# Completing a square for each off-diagonal term: 4 electrons in 4 orbitals of [H₂B···H···CH₂OH]⁺ with H1 1.17 Å from B and 2.39 Å from C

The reacting complex [H₂B···H···CH₂OH]⁺, with H1 1.17 Å from B and 2.39 Å from C, in a straight line. Bond lengths in Å: C–O 1.41; C–H8 1.10. We keep 4 electrons in 4 localized RHF/def2-SVP orbitals, and freeze the other 20. Filled in the mean field: 1 = σ(H1–B), 2 = σ(C–H8). Empty: 3 = π*(C–O), 4 = σ*(C–H8). Only the repulsion integrals that round to at least 30 millihartree in size are kept, and the mean field of the others is included in h.

H = Σ h_pq E_pq + ½ Σ (pq|rs) (E_pq E_rs − δ_qr E_ps), where E_pq = a†_p↑ a_q↑ + a†_p↓ a_q↓. It is defined by these rounded integrals, in units of 10 millihartree, with h_pq = h_qp and (pq|rs) = (qp|rs) = (rs|pq). Any others are zero.
h11 = −178, h22 = −216, h33 = −156, h44 = −123, h12 = −1, h13 = −2, h34 = −10
(11|11) = 62, (11|22) = 19, (11|33) = 23, (11|44) = 18, (22|22) = 73, (22|33) = 47, (22|44) = 64, (33|33) = 57, (33|44) = 44, (44|44) = 63
(23|23) = 4, (24|24) = 15
(11|13) = −6, (22|13) = 4, (33|13) = 5, (33|24) = 11, (44|13) = 4

Proved bounds are rounded outwards, the gaps between them come from the printed numbers, and a number after “at most” is rounded up. Means, estimates and other approximate numbers below are rounded one at a time, so a list of them can miss its exact total in the last digit, and one that shows as zero may just be small. The bounds and gains that are used to compare choices come from unrounded coefficients, so a proof with rounded ones can differ from them. Choices that are combined are tuned again together, so their gains do not simply add.

The aim is to bound the lowest energy E with two up and two down electrons from below, by using the Cauchy–Schwarz inequality to trade every term that moves electrons for terms that only count them.

## A trial state

H is small enough to diagonalize numerically, so we use the ground state and its energy to choose a short trial state, allowing up to nine configurations and 30 determinants in all. For an upper bound, mix these configurations, where |2200⟩ means a†_1↑ a†_1↓ a†_2↑ a†_2↓ acting on the vacuum, and so on:
φ1 = |2200⟩
φ2 = |2002⟩
φ3 = |2020⟩
The determinant |2200⟩ has the energy −2·178 − 2·216 + 62 + 73 + 4·19 = −577. By the Slater–Condon rules, the lower triangle of ⟨φi|H + 577|φj⟩ is
φ1: 0
φ2: 15, 172
φ3: 4, 0, 120
Take ψ = 100 φ1 − 9 φ2 − 3 φ3. Then ⟨ψ|H + 577|ψ⟩ = −14388 and ⟨ψ|ψ⟩ = 10090, so E ≤ −577 − 14388/10090 ≤ −578.42.

## The terms to pay for

Write a1 = a_1↑ and b1 = a_1↓, x1 = a1†a1 and y1 = b1†b1 for their occupations, x1′ = 1 − x1, and so on. Let D be the part of H that is diagonal in these occupations. The ground state can be taken even or odd under reversing all spins. Then a term and its mirror image have the same mean, so we add their coefficients, and we average over each determinant and its mirror image. Measured from −577, D has the values
|2200⟩ 0, |↑2↓0⟩ 35, |2↑↓0⟩ 42, |2↑0↓⟩ 82, |↑↓20⟩ 83, |↑20↓⟩ 86, |↑↓↑↓⟩ 104, |↑↓↓↑⟩ 115, |↑↑↓↓⟩ 119, |2020⟩ 120, |20↑↓⟩ 130, |0220⟩ 143, |↑↓02⟩ 168, |2002⟩ 172, |↑02↓⟩ 173, |02↑↓⟩ 186, |↑0↓2⟩ 207, |0↑2↓⟩ 225, |0202⟩ 261, |0↑↓2⟩ 270, |0022⟩ 315

The amplitude of a single hop can depend on the other occupations. Wherever the hop can act, we can rewrite it by using x + x′ = 1 and the fixed numbers of electrons: the x add up to 2 and the y add up to 2. We choose the form whose pieces will be cheapest, which usually means factors that are rarely 1 in ψ:
a2†a1: −2 becomes −2 x3′ − 2 x3
a3†a1: −4 − 12 y1 + 8 x2 + 8 y2 + 10 y3 + 8 x4 + 8 y4 becomes 20 y1′ + 2 y3
a4†a2: 22 x3 + 22 y3 becomes 22 x1′ + 22 y3
a4†a3: −20 becomes −20 x1′ − 20 x1

The rest of H is then Σ t (X + X†), with these terms.

| term | X | t | 2t ⟨X⟩ in ψ |
| --- | --- | --- | --- |
| 1 | a2†b3†b2a3 | 4 | 0.00 |
| 2 | a2†b4†b2a4 | 15 | 0.00 |
| 3 | a3†b3†b2a2 | 4 | −0.24 |
| 4 | a4†b4†b2a2 | 15 | −2.68 |
| 5 | x3a2†a1 | −2 | 0.00 |
| 6 | x3′a2†a1 | −2 | 0.00 |
| 7 | y1′a3†a1 | 20 | 0.00 |
| 8 | y3a3†a1 | 2 | 0.00 |
| 9 | x1′a4†a2 | 22 | 0.00 |
| 10 | y3a4†a2 | 22 | 0.00 |
| 11 | x1a4†a3 | −20 | 0.00 |
| 12 | x1′a4†a3 | −20 | 0.00 |

## Choosing how to factor each term

If X = ±A†B, and α and β are positive with αβ ≥ t², then
α A†A + β B†B + t (X + X†) = (αA ± tB)†(αA ± tB)/α + (β − t²/α) B†B ≥ 0.
So the term can be traded for −α A†A − β B†B, which is diagonal. In a state where these two have the means p and q, the best ratio is α/β = q/p, and the trade costs 2|t| √(pq). We want the factoring with the smallest pq, among those with at most two fermion operators in each factor. To estimate p and q, use ψ, adding 0.001 to the probability of every determinant, without normalizing again, so that none is free.

Term 2, a2†b4†b2a4:
(b4a2)†(b2a4): ⟨x2y4⟩ ≈ 0.009 and ⟨x4y2⟩ ≈ 0.009, which costs about 0.27
−(b2†a2)†(b4†a4): ⟨x2y2′⟩ ≈ 0.009 and ⟨x4y4′⟩ ≈ 0.009, which costs about 0.27
(a4†a2)†(b4†b2): ⟨x2x4′⟩ ≈ 1.003 and ⟨y2y4′⟩ ≈ 1.003, which costs about 30.09
(b2†b4)†(a2†a4): ⟨y2′y4⟩ ≈ 0.020 and ⟨x2′x4⟩ ≈ 0.020, which costs about 0.60
−(a4†b4)†(a2†b2): ⟨x4′y4⟩ ≈ 0.009 and ⟨x2′y2⟩ ≈ 0.009, which costs about 0.27
(a4†b2†)†(a2†b4†): ⟨x4′y2′⟩ ≈ 0.010 and ⟨x2′y4′⟩ ≈ 0.010, which costs about 0.30
Take (b4a2)†(b2a4).

Term 4, a4†b4†b2a2:
(b4a4)†(b2a2): ⟨x4y4⟩ ≈ 0.017 and ⟨x2y2⟩ ≈ 1.000, which costs about 3.91
−(b2†a4)†(b4†a2): ⟨x4y2′⟩ ≈ 0.017 and ⟨x2y4′⟩ ≈ 1.000, which costs about 3.91
(a2†a4)†(b4†b2): ⟨x2′x4⟩ ≈ 0.020 and ⟨y2y4′⟩ ≈ 1.003, which costs about 4.25
(b2†b4)†(a4†a2): ⟨y2′y4⟩ ≈ 0.020 and ⟨x2x4′⟩ ≈ 1.003, which costs about 4.25
−(a2†b4)†(a4†b2): ⟨x2′y4⟩ ≈ 0.017 and ⟨x4′y2⟩ ≈ 1.000, which costs about 3.91
(a2†b2†)†(a4†b4†): ⟨x2′y2′⟩ ≈ 0.0179 and ⟨x4′y4′⟩ ≈ 1.0010, which costs about 4.02
Take (b4a4)†(b2a2).

Term 7, y1′a3†a1:
(b1†a3)†(b1†a1): ⟨x3y1′⟩ ≈ 0.009 and ⟨x1y1′⟩ ≈ 0.009, which costs about 0.36
−(a1†b1†)†(a3†b1†): ⟨x1′y1′⟩ ≈ 0.009 and ⟨x3′y1′⟩ ≈ 0.009, which costs about 0.36
(y1′)†(a3†a1): ⟨y1′⟩ ≈ 0.018 and ⟨x1x3′⟩ ≈ 1.011, which costs about 5.40
(a1†a3)†(y1′): ⟨x1′x3⟩ ≈ 0.012 and ⟨y1′⟩ ≈ 0.018, which costs about 0.59
Take (b1†a3)†(b1†a1).

Term 10, y3a4†a2:
(b3a4)†(b3a2): ⟨x4y3⟩ ≈ 0.009 and ⟨x2y3⟩ ≈ 0.009, which costs about 0.40
−(a2†b3)†(a4†b3): ⟨x2′y3⟩ ≈ 0.010 and ⟨x4′y3⟩ ≈ 0.010, which costs about 0.44
(y3)†(a4†a2): ⟨y3⟩ ≈ 0.0189 and ⟨x2x4′⟩ ≈ 1.0031, which costs about 6.06
(a2†a4)†(y3): ⟨x2′x4⟩ ≈ 0.020 and ⟨y3⟩ ≈ 0.019, which costs about 0.86
Take (b3a4)†(b3a2).

## Balancing the squares

Factor the other terms by the same rule. The bound will be the lowest value of what is left of D, so no determinant may be lowered too far. Each proof is tuned with a small margin for rounding and a slight preference for small α and β, which can lower its bound a little. With the ratios that suit ψ, |↑↓20⟩ would be left at about −30.5. Shifting the ratios numerically, to make the lowest value as high as possible, gives these.

| term | t | X | α A†A | β B†B | slack in ψ |
| --- | --- | --- | --- | --- | --- |
| 1 | 4 | (b3a2)†(b2a3) | 4 x2y3 | 4 x3y2 | 0.00 |
| 2 | 15 | (b4a2)†(b2a4) | 15 x2y4 | 15 x4y2 | 0.00 |
| 3 | 4 | (b3a3)†(b2a2) | 31 x3y3 | 0.52 x2y2 | 0.31 |
| 4 | 15 | (b4a4)†(b2a2) | 123 x4y4 | 1.83 x2y2 | 0.13 |
| 5 | −2 | (a3a2)†(a3a1) | 2 x2x3 | 2 x1x3 | 0.00 |
| 6 | −2 | −(a1†a3†)†(a2†a3†) | 2.13 x1′x3′ | 1.88 x2′x3′ | 0.02 |
| 7 | 20 | (b1†a3)†(b1†a1) | 27.5 x3y1′ | 14.55 x1y1′ | 0.00 |
| 8 | 2 | −(a1†b3)†(a3†b3) | 0.71 x1′y3 | 5.7 x3′y3 | 0.00 |
| 9 | 22 | −(a1†a2†)†(a1†a4†) | 63.2 x1′x2′ | 7.66 x1′x4′ | 0.00 |
| 10 | 22 | (b3a4)†(b3a2) | 63.2 x4y3 | 7.66 x2y3 | 0.00 |
| 11 | −20 | (a4a1)†(a3a1) | 20.9 x1x4 | 19.14 x1x3 | 0.18 |
| 12 | −20 | −(a1†a3†)†(a1†a4†) | 22.3 x1′x3′ | 17.94 x1′x4′ | 0.00 |

What is left of D is
|2200⟩ −2.35, |↑2↓0⟩ 0.895, |2↑↓0⟩ 20.75, |2↑0↓⟩ 55.61, |↑↓20⟩ −1.58, |↑20↓⟩ 49.16, |↑↓↑↓⟩ 17.555, |↑↓↓↑⟩ 33.085, |↑↑↓↓⟩ 54.445, |2020⟩ 67.86, |20↑↓⟩ 73.59, |0220⟩ 38.18, |↑↓02⟩ −0.88, |2002⟩ 26.22, |↑02↓⟩ 46.85, |02↑↓⟩ 86.25, |↑0↓2⟩ −0.715, |0↑2↓⟩ 65.96, |0202⟩ 81.22, |0↑↓2⟩ 31.8, |0022⟩ 6.39
Its lowest value gives E ≥ −577 − 2.35 = −579.35. That is at most 0.93 below the upper bound. The slacks in the table account for 0.64, and determinants that are left above the lowest for 0.29.

## Looking for better squares

No ratios can do much better with these squares, because they can't rule out a mixture of determinants with about these probabilities, each including its mirror image, in which the terms lower the energy by as much as the squares allow:
|2200⟩ 0.971, |↑↓20⟩ 0.015, |↑↓02⟩ 0.012, |↑0↓2⟩ 0.0019
These are rounded, and any under 0.000001 are left out, so they may not add up to exactly 1.

A new square can help only if it rules that mixture out.
- Another factoring can help only if its pq is smaller for the mixture.
- Putting 1 = a†a + aa† between A† and B, for any spin orbital, gives factors with one more fermion operator, which lower fewer determinants.
- A square of two products lets its term lower the energy, whatever its sign in ψ. If the term doesn't really lower the energy, add a third product that cancels the other two on ψ. Its cross terms change other terms' coefficients.

For each term, we scan all the other factorings, and all the ways to insert 1 just once in its present factoring, to find which cost least for the mixture. We also scan the terms' factors for a third product that cancels well. The candidates are the most promising few of each kind, judged by their costs and by the terms' signs in ψ.

With the best unrounded ratios, the squares so far give about −579.31. Here are the candidates that the scan picks, with costs from the unrounded probabilities, and each with the rise from that when all the ratios are balanced again (computed, not proved).
1. Factor some of term 3 as (a2†b2†)†(a3†b3†). Its cost for the mixture goes from 0.98 to 0.34. Rise: 0.23.
2. Factor some of term 4 as (a2†b2†)†(a4†b4†). Its cost for the mixture goes from 3.51 to 1.28. Rise: 0.33.
3. Insert x1 + x1′ in term 4, for (b4a4a1)†(b2a2a1) + (a1†b4a4)†(a1†b2a2). Its cost for the mixture goes from 3.51 to 2.48. Rise: 0.44.
4. Insert x1 + x1′ in term 7, for −(a1†b1†a3)†(x1b1†). Its cost for the mixture goes from 0.43 to 0.00. Rise: 0.22.
5. Insert y4 + y4′ in term 11, for (b4a4a1)†(b4a3a1) + (b4†a4a1)†(b4†a3a1). Its cost for the mixture goes from 0.29 to 0.00. Rise: 0.19.
We add them in turn, largest rise first, and keep up to four that each gain more than 0.03 plus 6% of the gap to the upper bound, both alone and on top of those already kept. If together they close less than 15% of that gap, we keep none.
Take candidates 3, 4 and 5, for a bound of about −578.61. The other large rises overlap with these.

What can't be ruled out now is a mixture of determinants with about these probabilities, each including its mirror image, in which the terms lower the energy by as much as the squares allow:
|2200⟩ 0.987, |↑↓20⟩ 0.0037, |↑↓↑↓⟩ 0.00089, |↑↓↓↑⟩ 0.000092, |0220⟩ 0.00044, |2002⟩ 0.0079, |↑02↓⟩ 0.00021, |0022⟩ 0.000021
These are rounded, and any under 0.000001 are left out, so they may not add up to exactly 1.

With the best unrounded ratios, the squares so far give about −578.61. Here are the candidates that the scan picks, with costs from the unrounded probabilities, and each with the rise from that when all the ratios are balanced again (computed, not proved).
1. Insert x1 + x1′ in term 1, for (b3a2a1)†(b2a3a1) + (a1†b3a2)†(a1†b2a3). Its cost for the mixture goes from 0.02 to 0.01. Rise: 0.01.
2. Factor some of term 3 as −(b2†a3)†(b3†a2). Its cost for the mixture goes from 0.53 to 0.37. Rise: 0.11.
3. Insert x1 + x1′ in term 3, for (b3a3a1)†(b2a2a1) + (a1†b3a3)†(a1†b2a2). Its cost for the mixture goes from 0.53 to 0.36. Rise: 0.14.
4. Factor some of term 7 as −(a1†b1†)†(a3†b1†). Its cost for the mixture goes from 0.04 to 0.01. Rise: 0.02.
5. Insert x2 + x2′ in term 10, for −(a2†b3a4)†(x2b3). Its cost for the mixture goes from 0.06 to 0.03. Rise: 0.02.
Take candidate 3, for a bound of about −578.47.

We allow only two rounds, so we stop here.

## The improved proof

| term | t | X | α A†A | β B†B | slack in ψ |
| --- | --- | --- | --- | --- | --- |
| 1 | 4 | (b3a2)†(b2a3) | 4 x2y3 | 4 x3y2 | 0.00 |
| 2 | 15 | (b4a2)†(b2a4) | 15 x2y4 | 15 x4y2 | 0.00 |
| 3 | 4 | (b3a3a1)†(b2a2a1) | 113 x1x3y3 | 0.15 x1x2y2 | 0.01 |
| 3 | 4 | (a1†b3a3)†(a1†b2a2) | 1.5 x1′x3y3 | 10.7 x1′x2y2 | 0.00 |
| 4 | 15 | (b4a4a1)†(b2a2a1) | 168 x1x4y4 | 1.34 x1x2y2 | 0.00 |
| 4 | 15 | (a1†b4a4)†(a1†b2a2) | 18.4 x1′x4y4 | 12.23 x1′x2y2 | 0.00 |
| 5 | −2 | (a3a2)†(a3a1) | 2.28 x2x3 | 1.76 x1x3 | 0.00 |
| 6 | −2 | −(a1†a3†)†(a2†a3†) | 9.2 x1′x3′ | 0.44 x2′x3′ | 0.00 |
| 7 | 20 | −(a1†b1†a3)†(x1b1†) | 75.3 x1′x3y1′ | 5.32 x1y1′ | 0.00 |
| 8 | 2 | −(a1†b3)†(a3†b3) | 1.12 x1′y3 | 3.59 x3′y3 | 0.00 |
| 9 | 22 | −(a1†a2†)†(a1†a4†) | 74.5 x1′x2′ | 6.5 x1′x4′ | 0.00 |
| 10 | 22 | (b3a4)†(b3a2) | 42.9 x4y3 | 11.29 x2y3 | 0.00 |
| 11 | −20 | (b4a4a1)†(b4a3a1) | 4.35 x1x4y4 | 92 x1x3y4 | 0.03 |
| 11 | −20 | (b4†a4a1)†(b4†a3a1) | 70 x1x4y4′ | 5.72 x1x3y4′ | 0.01 |
| 12 | −20 | −(a1†a3†)†(a1†a4†) | 35.1 x1′x3′ | 11.4 x1′x4′ | 0.00 |

What is left of D is
|2200⟩ −1.49, |↑2↓0⟩ −1.4, |2↑↓0⟩ 26.82, |2↑0↓⟩ 31.78, |↑↓20⟩ −0.945, |↑20↓⟩ 33.98, |↑↓↑↓⟩ −1.14, |↑↓↓↑⟩ 28.785, |↑↑↓↓⟩ 52.65, |2020⟩ −0.48, |20↑↓⟩ 24.655, |0220⟩ 2.68, |↑↓02⟩ 32.595, |2002⟩ −0.79, |↑02↓⟩ 6.95, |02↑↓⟩ 44.73, |↑0↓2⟩ 48.25, |0↑2↓⟩ 53.645, |0202⟩ 145.37, |0↑↓2⟩ 106.1, |0022⟩ 101.28
Its lowest value gives E ≥ −577 − 1.49 = −578.49. That is at most 0.07 below the upper bound. The slacks in the table account for 0.05, and determinants that are left above the lowest for 0.01. Rounding accounts for the remaining 0.01.

## Result

So −578.49 ≤ E ≤ −578.42 is proved for this Hamiltonian. The window is 0.07 wide (about 0.70 millihartree), against the 1.42 by which the upper bound lies below the lowest determinant. Diagonalizing in floating point gives E ≈ −578.45, which isn't part of the proof.

# The same method for 4 electrons in 4 orbitals of [H₂B···H···CH₂OH]⁺ with H1 1.28 Å from B and 1.49 Å from C

The reacting complex [H₂B···H···CH₂OH]⁺, with H1 1.28 Å from B and 1.49 Å from C, in a straight line. Bond lengths in Å: C–H8 1.10. We keep 4 electrons in 4 localized RHF/def2-SVP orbitals, and freeze the other 20. Filled in the mean field: 1 = σ(B–H1–C), 2 = σ(C–H8). Empty: 3 = σ*(H1–C), 4 = σ*(C–H8). Only the repulsion integrals that round to at least 40 millihartree in size are kept, and the mean field of the others is included in h.

H = Σ h_pq E_pq + ½ Σ (pq|rs) (E_pq E_rs − δ_qr E_ps), where E_pq = a†_p↑ a_q↑ + a†_p↓ a_q↓. It is defined by these rounded integrals, in units of 10 millihartree, with h_pq = h_qp and (pq|rs) = (qp|rs) = (rs|pq). Any others are zero.
h11 = −209, h22 = −232, h33 = −167, h44 = −138, h12 = −6, h13 = 8, h24 = −10, h34 = 6
(11|11) = 59, (11|22) = 30, (11|33) = 43, (11|44) = 29, (22|22) = 72, (22|33) = 48, (22|44) = 64, (33|33) = 59, (33|44) = 46, (44|44) = 63
(13|13) = 9, (23|23) = 4, (24|24) = 15
(11|13) = 8, (11|24) = 5, (22|13) = −8, (33|13) = −7, (33|24) = 12, (44|13) = −8

The aim is to bound the lowest energy E with two up and two down electrons from below, by using the Cauchy–Schwarz inequality to trade every term that moves electrons for terms that only count them.

## A trial state

H is small enough to diagonalize numerically, so we use the ground state and its energy to choose a short trial state, allowing up to nine configurations and 30 determinants in all. For an upper bound, mix these configurations, where |↑2↓0⟩ means a†_1↑ a†_2↑ a†_2↓ a†_3↓ acting on the vacuum, and so on:
φ1 = |2200⟩
φ2 = |2002⟩
φ3 = |0220⟩
φ4 = |2020⟩
φ5 = |↑2↓0⟩ − |↓2↑0⟩
The determinant |2200⟩ has the energy −2·209 − 2·232 + 59 + 72 + 4·30 = −631. By the Slater–Condon rules, the lower triangle of ⟨φi|H + 631|φj⟩ is
φ1: 0
φ2: 15, 175
φ3: 9, 0, 148
φ4: 4, 0, 0, 151
φ5: 0, 0, −30, 0, 134
Take ψ = 100 φ1 − 8 φ2 − 6 φ3 − 3 φ4 − φ5. Then ⟨ψ|H + 631|ψ⟩ = −19539 and ⟨ψ|ψ⟩ = 10111, so E ≤ −631 − 19539/10111 ≤ −632.93.

## The terms to pay for

The ground state can be taken even or odd under reversing all spins. Then a term and its mirror image have the same mean, so we add their coefficients, and we average over each determinant and its mirror image. Measured from −631, D has the values
|2200⟩ 0, |2↑↓0⟩ 58, |↑2↓0⟩ 58, |2↑0↓⟩ 84, |↑20↓⟩ 94, |↑↓20⟩ 114, |↑↓↑↓⟩ 121, |↑↓↓↑⟩ 141, |↑↑↓↓⟩ 145, |0220⟩ 148, |20↑↓⟩ 148, |2020⟩ 151, |2002⟩ 175, |↑↓02⟩ 178, |02↑↓⟩ 185, |↑02↓⟩ 207, |0↑2↓⟩ 234, |↑0↓2⟩ 235, |0202⟩ 252, |0↑↓2⟩ 272, |0022⟩ 327

The amplitude of a single hop can depend on the other occupations. Wherever the hop can act, we can rewrite it by using x + x′ = 1 and the fixed numbers of electrons: the x add up to 2 and the y add up to 2. We choose the form whose pieces will be cheapest, which usually means factors that are rarely 1 in ψ:
a2†a1: −12 becomes −12 x3′ − 12 x3
a3†a1: 16 + 16 y1 − 16 x2 − 16 y2 − 14 y3 − 16 x4 − 16 y4 becomes −32 y1′ + 2 y3
a4†a2: −20 + 10 x1 + 10 y1 + 24 x3 + 24 y3 becomes 14 x1′ − 10 y1′ + 24 y3
a4†a3: 12 becomes 12 x1′ + 12 x1

The rest of H is then Σ t (X + X†), with these terms.

| term | X | t | 2t ⟨X⟩ in ψ |
| --- | --- | --- | --- |
| 1 | a1†b3†b1a3 | 9 | 0.00 |
| 2 | a2†b3†b2a3 | 4 | 0.00 |
| 3 | a2†b4†b2a4 | 15 | 0.00 |
| 4 | a3†b3†b1a1 | 9 | −1.07 |
| 5 | a3†b3†b2a2 | 4 | −0.24 |
| 6 | a4†b4†b2a2 | 15 | −2.37 |
| 7 | x3a2†a1 | −12 | 0.00 |
| 8 | x3′a2†a1 | −12 | 0.00 |
| 9 | y1′a3†a1 | −32 | −0.04 |
| 10 | y3a3†a1 | 2 | 0.00 |
| 11 | x1′a4†a2 | 14 | 0.00 |
| 12 | y1′a4†a2 | −10 | 0.00 |
| 13 | y3a4†a2 | 24 | 0.00 |
| 14 | x1a4†a3 | 12 | 0.00 |
| 15 | x1′a4†a3 | 12 | 0.00 |

## Choosing how to factor each term

Term 3, a2†b4†b2a4:
(b4a2)†(b2a4): ⟨x2y4⟩ ≈ 0.009 and ⟨x4y2⟩ ≈ 0.009, which costs about 0.27
−(b2†a2)†(b4†a4): ⟨x2y2′⟩ ≈ 0.009 and ⟨x4y4′⟩ ≈ 0.009, which costs about 0.27
(a4†a2)†(b4†b2): ⟨x2x4′⟩ ≈ 1.0048 and ⟨y2y4′⟩ ≈ 1.0048, which costs about 30.14
(b2†b4)†(a2†a4): ⟨y2′y4⟩ ≈ 0.0183 and ⟨x2′x4⟩ ≈ 0.0183, which costs about 0.55
−(a4†b4)†(a2†b2): ⟨x4′y4⟩ ≈ 0.009 and ⟨x2′y2⟩ ≈ 0.009, which costs about 0.27
(a4†b2†)†(a2†b4†): ⟨x4′y2′⟩ ≈ 0.010 and ⟨x2′y4′⟩ ≈ 0.010, which costs about 0.30
Take (b4a2)†(b2a4).

Term 6, a4†b4†b2a2:
(b4a4)†(b2a2): ⟨x4y4⟩ ≈ 0.01533 and ⟨x2y2⟩ ≈ 1.00178, which costs about 3.72
−(b2†a4)†(b4†a2): ⟨x4y2′⟩ ≈ 0.01533 and ⟨x2y4′⟩ ≈ 1.00178, which costs about 3.72
(a2†a4)†(b4†b2): ⟨x2′x4⟩ ≈ 0.0183 and ⟨y2y4′⟩ ≈ 1.0048, which costs about 4.07
(b2†b4)†(a4†a2): ⟨y2′y4⟩ ≈ 0.0183 and ⟨x2x4′⟩ ≈ 1.0048, which costs about 4.07
−(a2†b4)†(a4†b2): ⟨x2′y4⟩ ≈ 0.01533 and ⟨x4′y2⟩ ≈ 1.00178, which costs about 3.72
(a2†b2†)†(a4†b4†): ⟨x2′y2′⟩ ≈ 0.01622 and ⟨x4′y4′⟩ ≈ 1.00267, which costs about 3.83
Take (b4a4)†(b2a2).

Term 9, y1′a3†a1:
(b1†a3)†(b1†a1): ⟨x3y1′⟩ ≈ 0.01256 and ⟨x1y1′⟩ ≈ 0.00910, which costs about 0.68
−(a1†b1†)†(a3†b1†): ⟨x1′y1′⟩ ≈ 0.01256 and ⟨x3′y1′⟩ ≈ 0.00910, which costs about 0.68
(y1′)†(a3†a1): ⟨y1′⟩ ≈ 0.02166 and ⟨x1x3′⟩ ≈ 1.00745, which costs about 9.45
(a1†a3)†(y1′): ⟨x1′x3⟩ ≈ 0.0157 and ⟨y1′⟩ ≈ 0.0217, which costs about 1.18
Take (b1†a3)†(b1†a1).

Term 13, y3a4†a2:
(b3a4)†(b3a2): ⟨x4y3⟩ ≈ 0.0090 and ⟨x2y3⟩ ≈ 0.0127, which costs about 0.51
−(a2†b3)†(a4†b3): ⟨x2′y3⟩ ≈ 0.00989 and ⟨x4′y3⟩ ≈ 0.01355, which costs about 0.56
(y3)†(a4†a2): ⟨y3⟩ ≈ 0.02255 and ⟨x2x4′⟩ ≈ 1.00478, which costs about 7.23
(a2†a4)†(y3): ⟨x2′x4⟩ ≈ 0.018 and ⟨y3⟩ ≈ 0.023, which costs about 0.98
Take (b3a4)†(b3a2).

## Balancing the squares

Factor the other terms by the same rule. With the ratios that suit ψ, |↑↓20⟩ would be left at about −26.7. Shifting the ratios numerically, to make the lowest value as high as possible, gives these.

| term | t | X | α A†A | β B†B | slack in ψ |
| --- | --- | --- | --- | --- | --- |
| 1 | 9 | −(b1†a1)†(b3†a3) | 5.44 x1y1′ | 14.9 x3y3′ | 0.00 |
| 2 | 4 | −(b2†a2)†(b3†a3) | 2.46 x2y2′ | 6.51 x3y3′ | 0.00 |
| 3 | 15 | (b4a2)†(b2a4) | 15 x2y4 | 15 x4y2 | 0.00 |
| 4 | 9 | −(b1†a3)†(b3†a1) | 57.7 x3y1′ | 1.41 x1y3′ | 0.54 |
| 5 | 4 | −(b2†a3)†(b3†a2) | 38 x3y2′ | 0.43 x2y3′ | 0.22 |
| 6 | 15 | (b4a4)†(b2a2) | 114 x4y4 | 1.98 x2y2 | 0.31 |
| 7 | −12 | (a3a2)†(a3a1) | 12.6 x2x3 | 11.43 x1x3 | 0.06 |
| 8 | −12 | −(a1†a3†)†(a2†a3†) | 8.38 x1′x3′ | 17.2 x2′x3′ | 0.11 |
| 9 | −32 | (b1†a3)†(b1†a1) | 32.8 x3y1′ | 31.22 x1y1′ | 0.08 |
| 10 | 2 | −(a1†b3)†(a3†b3) | 1.24 x1′y3 | 3.23 x3′y3 | 0.01 |
| 11 | 14 | −(a1†a2†)†(a1†a4†) | 40 x1′x2′ | 4.9 x1′x4′ | 0.02 |
| 12 | −10 | (b1†a4)†(b1†a2) | 8.41 x4y1′ | 11.9 x2y1′ | 0.04 |
| 13 | 24 | (b3a4)†(b3a2) | 36.5 x4y3 | 15.79 x2y3 | 0.06 |
| 14 | 12 | (a4a1)†(a3a1) | 17.7 x1x4 | 8.14 x1x3 | 0.12 |
| 15 | 12 | −(a1†a3†)†(a1†a4†) | 11.81 x1′x3′ | 12.2 x1′x4′ | 0.04 |

What is left of D is
|2200⟩ −3.82, |2↑↓0⟩ 26.065, |↑2↓0⟩ −3.54, |2↑0↓⟩ 48.695, |↑20↓⟩ 41.51, |↑↓20⟩ −2.96, |↑↓↑↓⟩ −3.48, |↑↓↓↑⟩ 20.15, |↑↑↓↓⟩ 64.275, |0220⟩ −3.11, |20↑↓⟩ 70.49, |2020⟩ 93.43, |2002⟩ 24.69, |↑↓02⟩ −3.23, |02↑↓⟩ 42.42, |↑02↓⟩ 56.765, |0↑2↓⟩ 35.88, |↑0↓2⟩ 11.445, |0202⟩ 65.09, |0↑↓2⟩ 12.98, |0022⟩ −1.65
Its lowest value gives E ≥ −631 − 3.82 = −634.82. That is at most 1.89 below the upper bound. The slacks in the table account for 1.61, and determinants that are left above the lowest for 0.27. Rounding accounts for the remaining 0.01.

## Looking for better squares

No ratios can do much better with these squares, because they can't rule out a mixture of determinants with about these probabilities, each including its mirror image, in which the terms lower the energy by as much as the squares allow:
|2200⟩ 0.945, |↑2↓0⟩ 0.0017, |↑↓20⟩ 0.016, |↑↓↑↓⟩ 0.015, |0220⟩ 0.0053, |↑↓02⟩ 0.015, |0022⟩ 0.0018
These are rounded, and any under 0.000001 are left out, so they may not add up to exactly 1.

With the best unrounded ratios, the squares so far give about −634.76. Here are the candidates that the scan picks, with costs from the unrounded probabilities, and each with the rise from that when all the ratios are balanced again (computed, not proved).
1. Square b1†a1 − b3†a3 − 0.33 b1†a3 for term 1. That term's full cost for the mixture is 0.26, and it contributes 0.00 in ψ. Rise: 0.00.
2. Factor some of term 4 as (a1†b1†)†(a3†b3†). Its cost for the mixture goes from 2.67 to 1.48. Rise: 0.31.
3. Insert x1 + x1′ in term 4, for (a1†b1†a3)†(x1b3†). Its cost for the mixture goes from 2.67 to 1.48. Rise: 0.38.
4. Insert x1 + x1′ in term 5, for −(b2†a3a1)†(b3†a2a1) − (a1†b2†a3)†(a1†b3†a2). Its cost for the mixture goes from 0.78 to 0.07. Rise: 0.33.
5. Factor some of term 6 as (a2†b2†)†(a4†b4†). Its cost for the mixture goes from 3.74 to 1.24. Rise: 0.31.
6. Insert x1 + x1′ in term 6, for (b4a4a1)†(b2a2a1) + (a1†b4a4)†(a1†b2a2). Its cost for the mixture goes from 3.74 to 2.71. Rise: 0.43.
Take candidates 3 and 6, for a bound of about −633.52.

What can't be ruled out now is a mixture of determinants with about these probabilities, each including its mirror image, in which the terms lower the energy by as much as the squares allow:
|2200⟩ 0.972, |↑2↓0⟩ 0.0012, |↑↓20⟩ 0.0021, |↑↓↑↓⟩ 0.0040, |↑↓↓↑⟩ 0.00058, |0220⟩ 0.0089, |2002⟩ 0.0067, |↑↓02⟩ 0.0027, |0↑2↓⟩ 0.0013, |↑0↓2⟩ 0.00053, |0022⟩ 0.00031
These are rounded, and any under 0.000001 are left out, so they may not add up to exactly 1.

With the best unrounded ratios, the squares so far give about −633.52. Here are the candidates that the scan picks, with costs from the unrounded probabilities, and each with the rise from that when all the ratios are balanced again (computed, not proved).
1. Square b1†a1 − b3†a3 − 0.33 b1†a3 for term 1. That term's full cost for the mixture is 0.08, and it contributes 0.00 in ψ. Rise: 0.00.
2. Insert x1 + x1′ in term 5, for −(b2†a3a1)†(b3†a2a1) − (a1†b2†a3)†(a1†b3†a2). Its cost for the mixture goes from 0.40 to 0.02. Rise: 0.09.
3. Factor some of term 6 as (a2†b2†)†(a4†b4†). Its cost for the mixture goes from 2.83 to 2.59. Rise: 0.00.
4. Factor some of term 9 as −(a1†b1†)†(a3†b1†). Its cost for the mixture goes from 0.55 to 0.33. Rise: 0.06.
5. Insert x3 + x3′ in term 9, for −(x3b1†)†(a3†b1†a1). Its cost for the mixture goes from 0.55 to 0.37. Rise: 0.07.
6. Insert x2 + x2′ in term 13, for −(a2†b3a4)†(x2b3). Its cost for the mixture goes from 0.33 to 0.21. Rise: 0.04.
Take candidate 2, for a bound of about −633.43.

We allow only two rounds, so we stop here.

## The improved proof

| term | t | X | α A†A | β B†B | slack in ψ |
| --- | --- | --- | --- | --- | --- |
| 1 | 9 | −(b1†a1)†(b3†a3) | 6.87 x1y1′ | 11.8 x3y3′ | 0.00 |
| 2 | 4 | −(b2†a2)†(b3†a3) | 3.15 x2y2′ | 5.08 x3y3′ | 0.00 |
| 3 | 15 | (b4a2)†(b2a4) | 15 x2y4 | 15 x4y2 | 0.00 |
| 4 | 9 | (a1†b1†a3)†(x1b3†) | 90.5 x1′x3y1′ | 0.9 x1y3′ | 0.15 |
| 5 | 4 | −(b2†a3a1)†(b3†a2a1) | 112 x1x3y2′ | 0.15 x1x2y3′ | 0.01 |
| 5 | 4 | −(a1†b2†a3)†(a1†b3†a2) | 13.3 x1′x3y2′ | 1.21 x1′x2y3′ | 0.00 |
| 6 | 15 | (b4a4a1)†(b2a2a1) | 160 x1x4y4 | 1.41 x1x2y2 | 0.03 |
| 6 | 15 | (a1†b4a4)†(a1†b2a2) | 32.9 x1′x4y4 | 6.84 x1′x2y2 | 0.03 |
| 7 | −12 | (a3a2)†(a3a1) | 6.89 x2x3 | 20.9 x1x3 | 0.04 |
| 8 | −12 | −(a1†a3†)†(a2†a3†) | 17.2 x1′x3′ | 8.38 x2′x3′ | 0.05 |
| 9 | −32 | (b1†a3)†(b1†a1) | 19.97 x3y1′ | 51.3 x1y1′ | 0.04 |
| 10 | 2 | −(a1†b3)†(a3†b3) | 0.95 x1′y3 | 4.23 x3′y3 | 0.01 |
| 11 | 14 | −(a1†a2†)†(a1†a4†) | 93.7 x1′x2′ | 2.1 x1′x4′ | 0.01 |
| 12 | −10 | (b1†a4)†(b1†a2) | 21.4 x4y1′ | 4.68 x2y1′ | 0.02 |
| 13 | 24 | (b3a4)†(b3a2) | 55.1 x4y3 | 10.46 x2y3 | 0.04 |
| 14 | 12 | (a4a1)†(a3a1) | 7.47 x1x4 | 19.3 x1x3 | 0.06 |
| 15 | 12 | −(a1†a3†)†(a1†a4†) | 18.7 x1′x3′ | 7.71 x1′x4′ | 0.03 |

What is left of D is
|2200⟩ −2.46, |2↑↓0⟩ 20.09, |↑2↓0⟩ −2.29, |2↑0↓⟩ 58.525, |↑20↓⟩ 24.37, |↑↓20⟩ 32.55, |↑↓↑↓⟩ −1.955, |↑↓↓↑⟩ 23.005, |↑↑↓↓⟩ 34.365, |0220⟩ −2.1, |20↑↓⟩ 25.42, |2020⟩ −1.2, |2002⟩ −1.75, |↑↓02⟩ −1.74, |02↑↓⟩ 21.83, |↑02↓⟩ 10.305, |0↑2↓⟩ −1.665, |↑0↓2⟩ −0.765, |0202⟩ 119.07, |0↑↓2⟩ 34.94, |0022⟩ −0.82
Its lowest value gives E ≥ −631 − 2.46 = −633.46. That is at most 0.53 below the upper bound. The slacks in the table account for 0.52, and determinants that are left above the lowest for 0.01.

## Result

So −633.46 ≤ E ≤ −632.93 is proved for this Hamiltonian. The window is 0.53 wide (about 5.3 millihartree), against the 1.93 by which the upper bound lies below the lowest determinant. Diagonalizing in floating point gives E ≈ −632.97, which isn't part of the proof.